Exactly solvable pieces for the spin-1/2 Heisenberg model on a partly triangle-decorated star lattice, J = (1, 1/4, 1)

Spins 1/2 sit on the infinite star lattice with an extra site joined to both ends of each bond of one kind. Its 2D cell has twelve sites (A1 to A6, B1 to B6), and A5(0,−1) is A5 shifted by (0,−1) cells. Each cell's 21 bonds form three symmetry classes:
class 1, J₁ = 1: A1–A2, A1–A3, A2–A3, A4–A5, A4–A6, A5–A6 (original bonds, making triangles)
class 2, J₂ = 1/4: A1–B1, A1–B4, A2–B1, A2–B2, A3–B2, A3–B4, A4–B3, A4–B5, A5–B3, A5–B6, A6–B5, A6–B6 (making hexagons)
class 3, J₃ = 1: A1–A5(0,−1), A2–A4, A3–A6(−1,0) (original bonds, making dimers)
H = Σ J Sᵢ·Sⱼ counts each bond once, with ħ = 1. Bound the ground-state energy per site, e.

Decimal bounds are rounded outwards (lower ones down, upper ones up). Gaps and percentages come from the printed numbers.

Let cₖ be the mean of ⟨S·S⟩ over class k. The classes have 1/2, 1 and 1/4 bonds per site, so e = (1/2)c₁ + (1/4)c₂ + (1/4)c₃. An operator inequality on a small piece, averaged over its symmetry copies, constrains c₁, c₂ and c₃ in any state. Minimizing e under such constraints gives a lower bound. A piece's sites are numbered as listed, and a sum of spins shares its letter with its quantum number.

Single bonds allow −3/4 ≤ c₁, c₂, c₃ ≤ 1/4, so e ≥ −3/4, with the optimum c = (−3/4, −3/4, −3/4).

Stars.
(a) On the four-arm star {A1, A2, A3, B1, A5(0,−1)}, K = S₂+S₃+S₄+S₅ and T = S₁+K give S₁·K = (1/2)T(T+1) − (1/2)K(K+1) − 3/8, with minimum −3/2 at (K, T) = (2, 3/2) (next −1 at (1, 1/2), then 0 at (0, 1/2)). Its bonds 1–2, 1–3 (class 1), 1–4 (class 2) and 1–5 (class 3) give 2c₁ + c₂ + c₃ ≥ −3/2, which the last optimum's −3 violates.
By (a), e = (1/4)(2c₁ + c₂ + c₃) ≥ −3/8, now at c = (−1/4, −1/4, −3/4).

Simplices.
(b) On the triangle {A1, A2, A3}, T = S₁+S₂+S₃ gives S₁·S₂ + S₁·S₃ + S₂·S₃ = (1/2)T(T+1) − 9/8, with minimum −3/4 at T = 1/2 (next 3/4 at 3/2). Its three bonds of class 1 give 3c₁ ≥ −3/4, which the last optimum's −3/4 just meets.
They gain nothing, as c = (−1/4, −1/4, −3/4) still satisfies both inequalities kept for these pieces. The other is c₁ + 2c₂ ≥ −3/4, from equal weights on the triangle {A1, A2, B1}.

Complete multipartite pieces gain nothing, as c = (−1/4, −1/4, −3/4) still satisfies the one inequality kept for these pieces: 2c₁ + 2c₂ ≥ −2, from equal weights on the square {A1, A2, A3, B1} (opposite corners first).

Pieces with weighted inner bonds.
(c) On the tailed triangle {A1, A5(0,−1), A2, A3}, K = S₃+S₄, L = S₂+K and T = S₁+L give 2S₁·L + S₃·S₄ = T(T+1) − L(L+1) + (1/2)K(K+1) − 3/2, with minimum −9/4 at (K, L, T) = (0, 1/2, 0) and (1, 3/2, 1) (next −5/4 at (1, 1/2, 0)). Its bonds 1–3, 1–4, 3–4 (class 1) and 1–2 (class 3), counted with their weights, give 5c₁ + 2c₃ ≥ −9/4, which the last optimum's −11/4 violates.
(d) The tailed triangle {A1, A5(0,−1), A2, B1} has the levels of (c). Its bonds 1–3 (class 1), 1–4, 3–4 (class 2) and 1–2 (class 3), counted with their weights, give 2c₁ + 3c₂ + 2c₃ ≥ −9/4, which the last optimum's −11/4 violates.
(e) On the 6-site piece {A1, A5(0,−1), A2, B1, A3, B4}, K = S₃+S₄, L = S₅+S₆, M = S₂+K+L and T = S₁+M give 2S₁·M + S₅·S₆ + S₃·S₄ = T(T+1) − M(M+1) + (1/2)L(L+1) + (1/2)K(K+1) − 9/4, with minimum −3 at (K, L, M, T) = (0, 0, 1/2, 0), (0, 1, 3/2, 1) and (1, 1, 5/2, 2) (next −2 at (0, 1, 1/2, 0) and (1, 1, 3/2, 1)), up to swapping like groups of sites. Its bonds 1–3, 1–5 (class 1), 1–4, 1–6, 3–4, 5–6 (class 2) and 1–2 (class 3), counted with their weights, give 4c₁ + 6c₂ + 2c₃ ≥ −3, which the last optimum's −4 violates.
By (c), (d) and (e), e = (1/15)(5c₁ + 2c₃) + (1/30)(2c₁ + 3c₂ + 2c₃) + (1/40)(4c₁ + 6c₂ + 2c₃) ≥ −3/20 − 3/40 − 3/40 = −3/10, now at c = (−3/20, −3/20, −3/4).

Trial states give upper bounds.
Point the spins in a plane, with A1 at 0°, A2 at 120°, A3 at 240°, A4 at 300°, A5 at 180°, A6 at 60°, B1 at 240°, B2 at 0°, B3 at 60°, B4 at 120°, B5 at 180°, B6 at 300° in every cell. Then c₁ = (1/4)cos 120°, c₂ = (1/4)cos 120° and c₃ = (1/4)cos 180°, so e ≤ −5/32 = −0.15625.
Put A3, A4, A5 and B1 down and A1, A2, A6, B2, B3, B4, B5 and B6 up in every cell. Then 4 of 6, 8 of 12 and 3 of 3 bonds are antiparallel, so c = (−1/12, −1/12, −1/4) and e ≤ −1/8 = −0.125.
On each antiparallel bond of class 1 or 3, with i up and j down, now apply exp(−2iθ SˣᵢSʸⱼ), and write s = sin θ, u = cos θ. These gates commute, and a partner of spin S shortens a site's mean spin by u^(2S). Summing 2S over a site's partners gives m = 2 (A1, A2, A4, A5), 3 (A3, A6) and 0 (B1, B2, B3, B4, B5, B6). With g = uᵐ⁻¹, a gated bond's ⟨S·S⟩ is multiplied by gᵢgⱼ + s(gᵢ + gⱼ), and any other's by u^(2S) for each partner that its ends don't share:
  c₁ = (1/12)u² − (1/6)u³ − (1/6)su − (1/6)su²
  c₂ = −(1/12)u²
  c₃ = −(1/6)u² − (1/12)u⁴ − (1/3)su − (1/6)su²
At s = 0.46, c ≈ (−0.1795, −0.0657, −0.3798) and e ≤ −0.2011.
Or isolate the bonds {A1, A3}, {A2, A4} and {A5, A6}, repeated in every cell, and leave the other six spins unpolarized. Rotation-averaged ground states make all other bonds vanish. So e ≤ (−3 × 3/4)/12 = −3/16 = −0.1875.

Each row keeps the pieces above it, except in the last column. Gaps run from the exact fractions above to the −0.2011 of the gated state, relative to its magnitude.
pieces added | inequalities kept for these pieces (the strongest for each left side) | e ≥ | gap | e ≥ from these and single bonds
single bonds | 6 | −0.7500 | 273% | −0.7500
stars | 13 | −0.3750 | 86% | −0.3750
simplices | 2 | −0.3750 | 86% | −0.3750
complete multipartite pieces | 1 | −0.3750 | 86% | −0.6250
pieces with weighted inner bonds | 33 | −0.3000 | 49% | −0.3000
The last column also rests on:
  for simplices, e = (1/4)c₃ + (1/8)(3c₁) + (1/8)(c₁ + 2c₂) ≥ −3/16 − 3/32 − 3/32 = −3/8
  for complete multipartite pieces, e = (1/4)c₁ + (1/4)c₃ + (1/8)(2c₁ + 2c₂) ≥ −3/16 − 3/16 − 1/4 = −5/8
Of the inequalities kept in all rows together, 42 aren't printed above, as no bound in the table needs them.

So −0.3000 ≤ e ≤ −0.2011. The gated state leaves slack 0.5929 in (c), 0.9343 in (d) and 1.1282 in (e). Multiplied by 1/15, 1/30 and 1/40, that is 40%, 31% and 29% of the gap of 0.0989. With e ≤ −0.2011, single bonds and the lettered inequalities force −0.250 ≤ c₁ ≤ 0.147; −0.348 ≤ c₂ ≤ 0.246; c₃ ≤ 0.044.

Varying J₂ alone also uses:
  2c₂ + c₃ ≥ −5/4, from equal weights on the three-arm star {A1, B1, B4, A5(0,−1)}
  c₁ + 2c₂ ≥ −3/4, as above
The bound is then a broken line:
J₂ | optimal c | e ≥
0 to 3/4 | (−3/20, −3/20, −3/4) | −21/80 − (3/20)J₂
3/4 to 3/2 | (1/12, −5/12, −5/12) | −1/16 − (5/12)J₂
3/2 to 2 | (1/4, −1/2, −1/4) | 1/16 − (1/2)J₂